A Delsarte–Yudin test of 8 mutually unbiased bases in dimension 7 as a ground state of 1/(r² + 1)² on ℂP⁶

N = 56 pure states of a system with 7 levels act as classical particles. Unit vectors x and y have the distance r = √(1 − |⟨x,y⟩|²). The energy E sums 1/(r² + 1)² over all 1540 pairs, and E₀ is its minimum. The candidate is all 8 mutually unbiased bases that are known to exist here.

Bounds are rounded outwards (lower ones down, upper ones up).

A vector is orthogonal to the 6 others of its basis, and has squared overlap 1/7 with the 49 in other bases.

With t = |⟨x,y⟩|², a pair has f(t) = 1/(2 − t)². The zonal polynomials of ℂP⁶ are P₁ = (7t − 1)/6, P₂ = (36t² − 16t + 1)/21, P₃ = (165t³ − 135t² + 27t − 1)/56, … Decimals are calculated from unrounded values, and then rounded.
t | partners n | f | P₁ | P₂ | P₃
0 | 6 | 1/4 | −1/6 | 1/21 | −1/56
1/7 | 49 | 49/169 | 0 | −9/343 | 25/2401
So E/N = ½ Σ n f = 5309/676. The candidate's structure factors S_k = 1 + Σ n P_k are S₁ = 0, S₂ = 0, S₃ = 275/196, so it's a 2-design. Any configuration's S_k are sums of squares, and for h = Σ c_k P_k,
2E/N = 56c₀ − h(1) + Σ n (f − h) + Σ_(k≥1) c_k S_k.
A bound needs h ≤ f and c₁, c₂, … ≥ 0.

Equality needs h to touch f at each of the candidate's values of t, tangentially except at 0. That takes degree 2, which the design's strength covers. The divided differences of f at 0, 1/7, 1/7 are
order 0: 1/4, 49/169, 49/169
order 1: 189/676, 686/2197
order 2: 2009/8788
Newton's products expand as
t = 1/7 + (6/7) P₁
t(t − 1/7) = 3/196 + (38/147) P₁ + (7/12) P₂
So h = 10315/35152 + (1969/6591) P₁ + (14063/105456) P₂. The slack f − h = (49/8788)t(t − 1/7)²(108 − 41t)/(2 − t)² is nonnegative on [0, 1).

Hence E₀/N ≥ (56c₀ − h(1))/2 = (56 × 10315/35152 − 1594/2197)/2. Both slack sums vanish exactly on the candidate, so it is a ground state, and 7.853550 ≤ E₀/N ≤ 7.853551. Newton's products have no negative coefficient on P₁, P₂, …, so the proof works for every f with nonnegative derivatives: the candidate is universally optimal in Cohn and Kumar's sense.

Lower degrees give 7.841 (degree 1, contacts at 0.127).